Lower bounds from smaller clusters, for charges (+3, −1, −2, −2, +2) of masses (3, 2, 1.5, 1.5, 1) in a plane

Five point charges move in a continuous plane, with H = Σ pᵢ²/2mᵢ + Σᵢ<ⱼ qᵢqⱼ/rᵢⱼ and ħ = 1. Particles 1 to 5 have charges +3, −1, −2, −2, +2 and masses 3, 2, 1.5, 1.5, 1. E is the bottom of the spectrum, at zero total momentum, with identical particles symmetric in space. Labels such as 12 name groups of particles. Bound E by splitting H.

Bounds are rounded outwards (lower ones down, upper ones up), with each ν in the sums over pairs rounded down. Gaps, and percentages of them, come from the printed numbers.

If H is split into pieces, E is at least the sum of their ground energies. An attraction −g/r with kinetic energy νk²/2, where the momentum k is conjugate to the separation, has the ground energy −2g²/ν. An isolated pair has ν = 1/mᵢ + 1/mⱼ:
attracting pairs | g | ν | energy alone
12 | 3 | 5/6 | −21.6
13, 14 | 6 | 1 | −72
25 | 2 | 1.5 | −16/3
35, 45 | 4 | 5/3 | −19.2

Drop the repulsions (15, 23, 24, 34) and divide each particle's kinetic energy equally among its attractions. Rounded down, the pairs get ν₁₂ = 0.3611; ν₁₃ = ν₁₄ = 4/9; ν₂₅ = 7/12; ν₃₅ = ν₄₅ = 2/3, so E ≥ −2[9/0.3611 + 2 × 36/(4/9) + 4/(7/12) + 2 × 16/(2/3)] ≥ −483.57. Better, particle 1 gives 0.13 to 12, 0.44 to 13 and 0.43 to 14; 2 gives 0.68 to 12 and 0.32 to 25; 3 gives 0.92 to 13 and 0.08 to 35; 4 gives 0.92 to 14 and 0.08 to 45; 5 gives 0.09 to 25, 0.46 to 35 and 0.45 to 45. Then ν₁₂ = 0.3833; ν₁₃ = 0.76; ν₁₄ = 0.7566; ν₂₅ = 0.25; ν₃₅ = 0.5133; ν₄₅ = 0.5033, and E ≥ −2[9/0.3833 + 36/0.76 + 36/0.7566 + 4/0.25 + 16/0.5133 + 16/0.5033] ≥ −394.79.

At zero total momentum p₁ can be eliminated, and any combination Σcₙpₙ with cⱼ − cᵢ = 1 (and c₁ = 0) is conjugate to the separation of i and j. A semidefinite program picks
k₁₂ = p₂ + 0.145p₃ + 0.145p₄ + 0.262p₅, ν₁₂ = 0.587
k₁₃ = 0.261p₂ + p₃ + 0.207p₄ + 0.396p₅, ν₁₃ = 0.874
k₁₄ = 0.261p₂ + 0.207p₃ + p₄ + 0.396p₅, ν₁₄ = 0.874
k₂₅ = −0.475p₂ + 0.048p₃ + 0.048p₄ + 0.525p₅, ν₂₅ = 0.487
k₃₅ = 0.098p₂ − 0.281p₃ + 0.088p₄ + 0.719p₅, ν₃₅ = 0.854
k₄₅ = 0.098p₂ + 0.088p₃ − 0.281p₄ + 0.719p₅, ν₄₅ = 0.854
To three decimals, Σνk² is 0.832p₂² + 0.999p₃² + 0.999p₄² + 1.332p₅² + 0.666p₂·p₃ + 0.666p₂·p₄ + 0.667p₂·p₅ + 0.666p₃·p₄ + 0.668p₃·p₅ + 0.668p₄·p₅, and twice the kinetic energy is 0.833p₂² + p₃² + p₄² + 1.333p₅² + 0.667p₂·p₃ + 0.667p₂·p₄ + 0.667p₂·p₅ + 0.667p₃·p₄ + 0.667p₃·p₅ + 0.667p₄·p₅. Unrounded, the latter minus the former is positive semidefinite. So E ≥ −2[9/0.587 + 2 × 36/0.874 + 4/0.487 + 2 × 16/0.854] ≥ −286.80.

A triple can also keep part of a repulsion. Each takes a positive part of the kinetic form, which fixes its three ν (rounded here, with their shares of the isolated values; the rest of each is spent in triples that lack that pair). Its energy is at least inf (hφ)/φ for its Hamiltonian h and any φ > 0 (Barta). Here log φ is a polynomial of 255 terms in compactified distances, and Bernstein expansions verify the infimum. With optimized shares:
123 (and likewise 124): potential −1.425/r₁₂ − 0.96/r₁₃ + 1.42/r₂₃, with ν₁₂ = 0.3228 (39%), ν₁₃ = 0.1586 (16%), ν₂₃ = 0.1379 (12%). Its pair 12 alone would have −12.58, and the triple is above −12.807.
134: potential −3.24/r₁₃ − 3.24/r₁₄ + 4/r₃₄, with ν₁₃ = 0.4936 (49%), ν₁₄ = 0.4936 (49%), ν₃₄ = 0.3149 (24%). Its pair 13 alone would have −42.53, and the triple is above −43.667.
125: potential −0.15/r₁₂ − 0.3/r₂₅ + 0.18/r₁₅, with ν₁₂ = 0.05306 (6.4%), ν₂₅ = 0.11850 (7.9%), ν₁₅ = 0.01746 (1.3%). Its pair 25 alone would have −1.519, and the triple is above −1.733, by a smaller φ of 107 terms.
135 (and likewise 145): potential −1.8/r₁₃ − 3.52/r₃₅ + 2.91/r₁₅, with ν₁₃ = 0.3322 (33%), ν₃₅ = 0.9979 (60%), ν₁₅ = 0.2706 (20%). Its pair 35 alone would have −24.83, and the triple is above −25.297.
235 (and likewise 245): potential −0.85/r₂₅ − 0.48/r₃₅ + 0.58/r₂₃, with ν₂₅ = 0.3341 (22%), ν₃₅ = 0.1764 (11%), ν₂₃ = 0.0399 (3.4%). Its pair 25 alone would have −4.325, and the triple is above −4.761.
No attraction goes to 345. So E ≥ −2 × 12.807 − 43.667 − 1.733 − 2 × 25.297 − 2 × 4.761 ≥ −131.13.

From above, 300 correlated Gaussians give E ≤ −109.80, in ball arithmetic. Relative to that energy:
pieces | E ≥ | gap | seconds
pairs, equal shares | −483.57 | 340% | –
pairs, tuned shares | −394.79 | 260% | –
pairs, mixed momenta | −286.80 | 161% | 0.03
triples | −131.13 | 19% | 330
Thus −131.13 ≤ E ≤ −109.80, from the row for triples. Triples close 88% of the gap that pairs leave.

The rest is uncertified. The triples' own trial energies add up to −128.92, so up to about 10% of their gap comes from bounding them, and the rest from the splitting. With the repulsions dropped, the best triples would give about −277. In the Gaussian state the repulsion is 33.9 (15), 19.4 (23, 24) and 37.0 (34), or 51% of the pairs' gap of 177.00. Each triple's mean in that state exceeds its bound. The last column is the loss, relative to |E|, of the best splitting without that triple and its copies.
triple | mean | excess, over all copies | loss without it
123 (×2) | −10.638 | 4.338 | 13%
134 | −38.834 | 4.833 | 29%
125 | −0.901 | 0.832 | under 0.5%
135 (×2) | −21.540 | 7.514 | 39%
235 (×2) | −2.858 | 3.806 | 3.5%

The relaxations' optimal ⟨1/r⟩, beside the Gaussian state's:
pairs | coupling | pairs' optimum | triples' optimum | Gaussians
12 | −3 | 20.4 | 11 | 6.11
13, 14 | −6 | 27.5 | 17 | 18.6
15 | +6 | dropped | 5.1 | 5.65
23, 24 | +2 | dropped | 4.5 | 4.84
25 | −2 | 16.4 | 8.6 | 5.42
34 | +4 | dropped | 5.7 | 9.25
35, 45 | −4 | 18.7 | 9.7 | 7.12